Borromean windows of AABB and its parts, in barrier-ringed wells

Particles move in the three-dimensional continuum at zero total momentum, with H = Σkᵢpᵢ² + gΣxᵢⱼ v(rᵢⱼ), p = −i∇ and v(r) = −exp(−r²) + 0.1 exp(−(r/2)²). Here k = ħ²/2m is 1 for A and 1 for B, and x is 0.8 for AA, 1 for AB and 0.8 for BB. Like particles are bosons. For AAB, ABB and AABB, numbered as written, bound the critical g above which H has negative spectrum. Which can be bound while none of their parts is?

Bounds are rounded outwards (lower ones down, upper ones up), which can only narrow a proved window. The table's ratios come from the printed bounds, and are also rounded outwards.

Counting nodes at zero energy shows that p² + gv first binds at g₀ ∈ [3.879, 3.8791]. So a pair binds at g₀(kᵢ + kⱼ)/x, which is in [9.697, 9.698] for AA, [7.758, 7.759] for AB and [9.697, 9.698] for BB.
If the kinetic energy T is at least Σaᵢⱼpᵢⱼ², with each pᵢⱼ conjugate to rᵢⱼ, then H ≥ 0 for g ≤ g₀ min(a/x). The naive shares (kᵢ + kⱼ)/(number of bodies − 1) drop each pair's overall motion, and Hall and Post's (kᵢ + kⱼ)(mᵢ + mⱼ)/Σm do not. Better still, take a simplex with squared edges Dᵢⱼ, put (Dⱼₗ − Dᵢₗ)/2Dᵢⱼ of each spectator's pₗ into pᵢⱼ, match T whenever pᵢ = −pⱼ and the rest vanish, and tune D until a is nearly proportional to x. Shares and their equations are exact rationals, used unrounded, and decimals of a/x are rounded down. In the other direction, a trial state has negative energy above g = ⟨T⟩/⟨−Σxv⟩.

AAB. For AA and AB, the naive a/x = (5/4, 1) gives 3.879, and Hall and Post's (5/3, 4/3) gives 5.172. Edges D₁₂ = 23 and D₁₃ = 21 give p₁₂ = (p₁ − p₂)/2 and p₁₃ = (p₁ − p₃)/2 − (1/21)p₂. Matching needs
a₁₂ + 0.5998 a₁₃ ≈ 2
(1/4) a₁₂ + 1.2046 a₁₃ ≈ 2
so T ≈ 1.147 p₁₂² + 1.422 (p₁₃² + p₂₃²). Now a/x ≥ (1.433, 1.422), and nothing binds up to 5.515. A Gaussian with ⟨r²⟩ ≈ (2.11, 1.95) has ⟨T⟩ ≤ 4.510 and ⟨Σxv⟩ ≤ −0.6061, so its energy is negative from g = 7.442.

ABB. For AB and BB, the naive a/x = (1, 5/4) gives 3.879, and Hall and Post's (4/3, 5/3) gives 5.172. Edges D₁₂ = 21 and D₂₃ = 23 give p₁₂ = (p₁ − p₂)/2 + (1/21)p₃ and p₂₃ = (p₂ − p₃)/2. Matching needs
1.2046 a₁₂ + (1/4) a₂₃ ≈ 2
0.5998 a₁₂ + a₂₃ ≈ 2
so T ≈ 1.422 (p₁₂² + p₁₃²) + 1.147 p₂₃². Now a/x ≥ (1.422, 1.433), and nothing binds up to 5.515. A Gaussian with ⟨r²⟩ ≈ (1.95, 2.11) has ⟨T⟩ ≤ 4.510 and ⟨Σxv⟩ ≤ −0.6061, so its energy is negative from g = 7.442.

AABB. For AA, AB and BB, the naive a/x = (5/6, 2/3, 5/6) gives 2.586, and Hall and Post's (5/4, 1, 5/4) gives 3.879. Edges D₁₂ = 31, D₁₃ = 30 and D₃₄ = 31 give p₁₂ = (p₁ − p₂)/2, p₁₃ = (p₁ − p₃)/2 − (1/60)p₂ + (1/60)p₄ and p₃₄ = (p₃ − p₄)/2. Matching needs
a₁₂ + (961/900) a₁₃ = 2
(1/4) a₁₂ + (881/600) a₁₃ + (1/4) a₃₄ = 2
(961/900) a₁₃ + a₃₄ = 2
so T = (721/841) p₁₂² + (900/841) (p₁₃² + p₁₄² + p₂₃² + p₂₄²) + (721/841) p₃₄². Now a/x ≥ (1.071, 1.070, 1.071), and nothing binds up to 4.150. A Gaussian with ⟨r²⟩ ≈ (2.04, 1.97, 2.04) has ⟨T⟩ ≤ 6.778 and ⟨Σxv⟩ ≤ −1.213, so its energy is negative from g = 5.588.

Sums of correlated Gaussians (their number and time in brackets) give upper bounds. The last column is the critical g relative to the g at which one of the cluster's pairs first binds, so it is at most 1.
cluster | critical g ≥ | ≤, small basis | ≤, large basis | ratio
AAB | 5.515 | 6.433 (8, 0.1 s) | 6.420 (32, 1 s) | [0.710, 0.828]
ABB | 5.515 | 6.433 (8, 0.1 s) | 6.420 (32, 0.9 s) | [0.710, 0.828]
AABB | 4.150 | 5.052 (10, 0.5 s) | 5.045 (48, 7.8 s) | [0.534, 0.651]
AAB is bound with no bound part for 6.420 < g ≤ 7.758. ABB is bound with no bound part for 6.420 < g ≤ 7.758. AABB is bound with no bound part for 5.045 < g ≤ 5.515.